Casimir inequalities for the spin-(½, 1, ½, 1) Heisenberg chain of corner-sharing pentagons

Each cell n ∈ ℤ has spins aₙ, bₙ, cₙ and dₙ of lengths ½, 1, ½ and 1 (ħ = 1), and

H = Σₙ [aₙ·bₙ + bₙ·dₙ + dₙ·aₙ₊₁ + 2 (aₙ·cₙ + cₙ·aₙ₊₁)].

Bound the ground-state energy per cell, e, in exact rationals by adding angular momenta.

Bounds and percentage ranges are rounded outwards (lower ends down, upper ends up). The gap and percentages come from the printed bounds.

Averaged over n, let x = ⟨aₙ·bₙ + dₙ·aₙ₊₁⟩/2, y = ⟨bₙ·dₙ⟩ and z = ⟨aₙ·cₙ + cₙ·aₙ₊₁⟩/2, so that e = 2x + y + 4z. A block here is two groups of spins, with one coupling inside each and one between them. The pairs in a group of total length A add up to [A(A + 1) − Σs(s + 1)]/2, and groups of lengths A ≥ B have a scalar product in [−B(A + 1), AB]. A block's lowest level, averaged over its images under the lattice's symmetries, is a linear inequality on the means, and a linear program combines these.

Single bonds give x ≥ −1, y ≥ −2 and z ≥ −3/4, so e ≥ −2 − 2 − 3 = −7.

Blocks of three spins:
- a₂·(d₁ + b₂) ≥ −½×(2 + 1), so x ≥ −3/4 (the last optimum had −1).
- b₁·(a₁ + d₁) ≥ −1×(3/2 + 1), so x + y ≥ −5/2 (was −3).
- c₁·(a₁ + a₂) ≥ −½×(1 + 1), so z ≥ −1/2 (was −3/4).
Then e = x + (x + y) + 4z ≥ −3/4 − 5/2 − 2 = −21/4 = −5.25. An optimal point is x = −3/4, y = −7/4, z = −1/2.

Blocks of four spins:
- a₂·(c₁ + d₁ + c₂) ≥ −½×(2 + 1), so x + 2z ≥ −3/2 (was −7/4).
Then e = (x + y) + (x + 2z) + 2z ≥ −5/2 − 3/2 − 1 = −5. An optimal point is x = −1/2, y = −2, z = −1/2. Such blocks of five or six gain nothing in x, y and z alone.

Bring in the uncoupled p = ⟨bₙ·cₙ + cₙ·dₙ⟩/2 and q = ⟨aₙ·dₙ + bₙ·aₙ₊₁⟩/2, which must cancel in the end:
- With b₁ + c₁ + d₁ of length ½, 3/2 or 5/2, (a₁ + a₂)·(b₁ + c₁ + d₁) + b₁·c₁ + b₁·d₁ + c₁·d₁ is at least −1 − 2 = −3, −5/2 − 1/2 = −3 or −7/2 + 2 = −3/2, so 2x + y + 2z + 2p + 2q ≥ −3.
- With a₁ + c₁ of length 0 or 1, −d₁·(a₁ + c₁) + a₁·c₁ is at least 0 − 3/4 = −3/4 or −1 + 1/4 = −3/4, so z − p − q ≥ −3/4.
Then e = (2x + y + 2z + 2p + 2q) + 2(z − p − q) ≥ −3 − 3/2 = −9/2 = −4.5. An optimal point is x = −2/5, y = −17/10, z = −1/2, p = −1/10, q = 7/20.

All two-group blocks of up to six among seven consecutive spins (ordered a₁, b₁, c₁, d₁, a₂, …), with 15 unknowns, stay at −9/2. The uncoupled p and q were picked with hindsight, by trying subsets of the means in this program's certificate.

From above, take products of blocks in which two groups at full length are coupled to their least total spin. The projection theorem gives the moments, and a bond between blocks has their product. Periods of 1 and 2 cells were searched.
- Single spins, repeated every cell: point a₁, d₁ up and b₁, c₁ down. Then x = (−1/2 + 1/2)/2 = 0, y = −1 and z = −1/4, so e ≤ −2.
- Pairs, repeated every cell: couple a₁ with c₁ to a singlet, so that ⟨a₁·c₁⟩ = −3/4; couple b₁ with d₁ to a singlet, so that ⟨b₁·d₁⟩ = −2. Then x = 0, y = −2 and z = (−3/4 + 0)/2 = −3/8, so e ≤ −7/2 = −3.5.
- Up to five spins: nothing lower was found.

Numerically, locally translation-invariant density matrices on 9 spins certify e ≥ −4.056 (0.6 s for the best cluster tried), and a matrix-product state of bond dimension 32 certifies e ≤ −3.975 (0.7 s). The gap between the rational bounds −9/2 and −7/2 is 1.00, about 25% of |e| ≈ 3.975. By the numerical bounds, the rational lower bound's own error is 44 to 53% of that gap.

The matrix-product state has x = −0.2116, y = −1.9379, z = −0.4037, p = −0.0164 and q = 0.1919 (uncertified). Its excess over −9/2 is the sum of each inequality's slack times its multiplier:

inequality | slack | multiplier | product
2x + y + 2z + 2p + 2q ≥ −3 | 0.1825 | 1 | 0.1825
z − p − q ≥ −3/4 | 0.1708 | 2 | 0.3416

These products, from the rounded means, add up to 0.5241.

With coupling J on the z bonds, e = 2x + y + 2Jz. Keep to coupled pairs. Other blocks then matter too:
- a₂·(c₁ + d₁ + b₂) ≥ −½×(5/2 + 1), so 2x + z ≥ −7/4.
- a₂·(c₁ + d₁ + b₂ + c₂) ≥ −½×(3 + 1), so x + z ≥ −1.

J | optimal x, y, z | e ≥
0 to 1/2 | −3/4, −7/4, −1/4 | −13/4 − (1/2)J
1/2 to 4 | −1/2, −2, −1/2 | −3 − J